Consistent marginals for the spin-½ XXZ chain with a field along x

Each site n ∈ ℤ has a spin Sₙ of length ½ (ħ = 1), and

H = Σₙ [SˣₙSˣₙ₊₁ + SʸₙSʸₙ₊₁ + 0.5 SᶻₙSᶻₙ₊₁ − 0.5 Sˣₙ].

Bound the ground-state energy per site, e, by requiring a cluster's density matrix to look translation invariant.

Gaps and percentages come from the printed, rounded numbers, unless stated otherwise.

On S₁…S₆, sharing each term equally among its copies gives

K = (1/5) (Sˣ₁Sˣ₂ + Sʸ₁Sʸ₂ + Sˣ₂Sˣ₃ + Sʸ₂Sʸ₃ + Sˣ₃Sˣ₄ + Sʸ₃Sʸ₄ + Sˣ₄Sˣ₅ + Sʸ₄Sʸ₅ + Sˣ₅Sˣ₆ + Sʸ₅Sʸ₆) + (1/10) (Sᶻ₁Sᶻ₂ + Sᶻ₂Sᶻ₃ + Sᶻ₃Sᶻ₄ + Sᶻ₄Sᶻ₅ + Sᶻ₅Sᶻ₆) − (1/12) (Sˣ₁ + Sˣ₂ + Sˣ₃ + Sˣ₄ + Sˣ₅ + Sˣ₆),

whose translates add up to H. The lowest of the 64 levels of K is −0.4203. So e ≥ −0.4203 (bounds are verified and rounded outwards). Averaged over translations, the true state has the same reduced density matrix (marginal) on S₁…S₅ and S₂…S₆, and minimizing ⟨K⟩ under that condition raises the bound to −0.4025. To see what matters, each row below requires one more operator to have the same mean on all its copies in the cluster. Each was picked for its gain and simplicity, from up to 13 tried at that step.

operator | copies' means in the previous optimal density matrix | e ≥ | part of the full gain so far | lost if only this row is dropped (from unrounded values)
SᶻₙSᶻₙ₊₁ | −0.21, −0.07, −0.18, −0.07, −0.21 | −0.4149 | 30% | 5%
Sˣₙ | 0.23, −0.04, 0.09, 0.09, −0.04, 0.23 | −0.4067 | 76% | 35%
SˣₙSˣₙ₊₁ + SʸₙSʸₙ₊₁ | −0.329, −0.309, −0.291, −0.309, −0.329 | −0.4037 | 93% | 15%
SˣₙSˣₙ₊₁ | −0.142, −0.146, −0.147, −0.146, −0.142 | −0.4034 | 95% | 2%

The multipliers of these conditions add terms that cancel between translates. Rounded, they give the certificate

K′ = 0.078 (Sˣ₁Sˣ₂ + Sʸ₁Sʸ₂) + 0.298 (Sˣ₂Sˣ₃ + Sʸ₂Sʸ₃) + 0.248 (Sˣ₃Sˣ₄ + Sʸ₃Sʸ₄) + 0.298 (Sˣ₄Sˣ₅ + Sʸ₄Sʸ₅) + 0.078 (Sˣ₅Sˣ₆ + Sʸ₅Sʸ₆) + 0.03 Sᶻ₁Sᶻ₂ + 0.161 Sᶻ₂Sᶻ₃ + 0.118 Sᶻ₃Sᶻ₄ + 0.161 Sᶻ₄Sᶻ₅ + 0.03 Sᶻ₅Sᶻ₆ − 0.037 Sˣ₁ − 0.081 Sˣ₂ − 0.132 Sˣ₃ − 0.132 Sˣ₄ − 0.081 Sˣ₅ − 0.037 Sˣ₆ + 0.083 Sˣ₁Sˣ₂ − 0.157 Sˣ₂Sˣ₃ + 0.148 Sˣ₃Sˣ₄ − 0.157 Sˣ₄Sˣ₅ + 0.083 Sˣ₅Sˣ₆.

The lowest of the 64 levels of K′ is −0.4035. So e ≥ −0.4035. The last row's −0.4034 uses the multipliers before rounding, and the full −0.4025 uses all the conditions, in separate certificates.

Matrix-product states of bond dimension χ give e ≤ −0.374 (χ = 2), −0.387 (χ = 4) and −0.389 (χ = 8 to 32). The best product state found has −0.281, so the correlation energy is about 0.108. The table's three lower bounds impose no condition, equal means for the terms of H, and equal marginals. The gap from the third to −0.389 is given relative to the correlation energy.

cluster | states | no condition | terms of H | marginals | gap | time
S₁S₂ | 4 | −0.625 | −0.625 | −0.625 | 219% | 0.01 s
S₁S₂S₃ | 8 | −0.504 | −0.440 | −0.440 | 47% | 0.01 s
S₁…S₄ | 16 | −0.453 | −0.424 | −0.423 | 31% | 0.01 s
S₁…S₅ | 32 | −0.456 | −0.412 | −0.411 | 20% | 0.02 s
S₁…S₆ | 64 | −0.4203 | −0.4037 | −0.4025 | 13% | 0.1 s
S₁…S₇ | 128 | −0.434 | −0.403 | −0.4025 | 13% | 2 s

Hence −0.4025 ≤ e ≤ −0.389. The lower bound comes from the marginals on S₁…S₇, by a separate certificate that is not printed. On S₁…S₇, operators outside H close 4% of the gap left at −0.403.

uncertified mean | optimum on 6 spins | on 7 | trial state
SˣₙSˣₙ₊₁ + SʸₙSʸₙ₊₁ | −0.304 | −0.301 | −0.296
SᶻₙSᶻₙ₊₁ | −0.132 | −0.131 | −0.124
Sˣₙ | 0.066 | 0.071 | 0.064
SˣₙSˣₙ₊₁ | −0.138 | −0.135 | −0.134

The optimum has entropy 0.99 bits on S₁…S₆ but 1.33 on S₁…S₅, a drop that no translation-invariant state can have. On S₁…S₇ the drop is 0.99 bits.

With coefficient g on O = Sˣₙ, equal marginals within S₁…S₆ and freshly optimized trial states with χ ≤ 16 give:

g | e ≥ | e ≤ | product state | gap | ⟨O⟩ at the optimum | in the trial state
−0.25 | −0.395 | −0.378 | −0.258 | 14% | 0.002 | 0.029
−0.5 | −0.4025 | −0.389 | −0.281 | 13% | 0.066 | 0.064
−0.75 | −0.422 | −0.410 | −0.320 | 13% | 0.094 | 0.103
−1 | −0.455 | −0.441 | −0.375 | 21% | 0.164 | 0.149
−1.5 | −0.5511 | −0.5460 | −0.5313 | 35% | 0.279 | 0.282